Bazley's bounds for two particles in a one-dimensional trap, with dipolar repulsion

Two particles in ℝ have H = ½(p₁² + p₂² + r₁² + r₂²) + V in oscillator units, with V = 1/r³ at distance r. E is the lowest level with odd relative parity (as for polarized fermions) and an unexcited centre of mass.

Bounds are rounded outwards (lower ones down, upper ones up). Gaps come from the printed numbers.

Write the state as f(r) times the free r exp(−r²/4). On f, H = 2 + K + V, and means ⟨…⟩ have the weight r² exp(−r²/2). Here Krᵏ = k rᵏ − k(k + 1) rᵏ⁻², so Kr² = −6 + 2r² and Kr⁴ = −20r² + 4r⁴. ⟨Krᵏ⟩ = 0 and ⟨r⟩ = μ = 2√(2/π) ≈ 1.595769 give ⟨r²⟩ = 3, ⟨r³⟩ = 4μ, ⟨r⁴⟩ = 15, ⟨r⁵⟩ = 24μ, ⟨r⁶⟩ = 105, ⟨r⁷⟩ = 192μ, ⟨r⁸⟩ = 945, ⟨r⁹⟩ = 1920μ and ⟨r¹¹⟩ = 23040μ.

K has eigenfunctions f₀ = 1, f₁ = 1 − (1/3)r² and f₂ = 1 − (2/3)r² + (1/15)r⁴, at 0, 2 and 4, and ⟨f₁²⟩ = ⟨1 − (2/3)r² + (1/9)r⁴⟩ = 1 − 2 + 5/3 = 2/3 and ⟨f₂²⟩ = ⟨1 − (4/3)r² + (26/45)r⁴ − (4/45)r⁶ + (1/225)r⁸⟩ = 1 − 4 + 26/3 − 28/3 + 21/5 = 8/15. If P projects on the first n, Schwarz's inequality gives Bazley's V ≥ P(PV⁻¹P)⁻¹P. K plus this smaller operator is an n × n matrix with all other levels untouched, so its levels are lower bounds. V⁻¹ = r³ needs
⟨f₀|r³|f₀⟩ = ⟨r³⟩ = 4μ
⟨f₀|r³|f₁⟩ = ⟨r³ − (1/3)r⁵⟩ = 4μ − 8μ = −4μ
⟨f₁|r³|f₁⟩ = ⟨r³ − (2/3)r⁵ + (1/9)r⁷⟩ = 4μ − 16μ + (64/3)μ = (28/3)μ
⟨f₀|r³|f₂⟩ = ⟨r³ − (2/3)r⁵ + (1/15)r⁷⟩ = 4μ − 16μ + (64/5)μ = (4/5)μ
⟨f₁|r³|f₂⟩ = ⟨r³ − r⁵ + (13/45)r⁷ − (1/45)r⁹⟩ = 4μ − 24μ + (832/15)μ − (128/3)μ = −(36/5)μ
⟨f₂|r³|f₂⟩ = ⟨r³ − (4/3)r⁵ + (26/45)r⁷ − (4/45)r⁹ + (1/225)r¹¹⟩ = 4μ − 32μ + (1664/15)μ − (512/3)μ + (512/5)μ = (44/3)μ.
Normalized, V⁻¹ ≈ [[6.383, −7.818, 1.748], [−7.818, 22.34, −19.27], [1.748, −19.27, 43.88]], which is inverted before rounding.
n = 1 gives the level 1/(4μ) ≈ 0.157 < 2, so E − 2 ≥ 0.156.
For n = 2, inverting and adding K gives [[0.2742, 0.0959], [0.0959, 2.0783]], with lowest eigenvalue 1.17625 − √(0.90205² + 0.0959²) ≈ 0.269 < 4, so E − 2 ≥ 0.269.
For n = 3, inverting and adding K gives [[0.36596, 0.18588, 0.06704], [0.18588, 2.16646, 0.06568], [0.06704, 0.06568, 4.04896]], with lowest eigenvalue 0.346 < 6, so E − 2 ≥ 0.345.

Against the weight's r², ⟨r⁻³⟩ diverges, so first-order theory gives no upper bound. Here are the bounds on E − 2, with gaps relative to V's shift of this level, about 0.576.
n | lower | below the final upper bound
1 | 0.156 | 73%
2 | 0.269 | 53%
4 | 0.399 | 31%
8 | 0.499 | 13%
16 | 0.550 | 4.6%
32 | 0.5700 | 1.1%
The last step divides the gap by 4.6/1.1 ≈ 4.2. Inner projections and Rayleigh–Ritz on 24 powers of r, odd ones included and the trial ones starting at r (0.22 s), give 0.5762324 ≤ E − 2 ≤ 0.5762361. Altogether 2.5762324 ≤ E ≤ 2.5762361.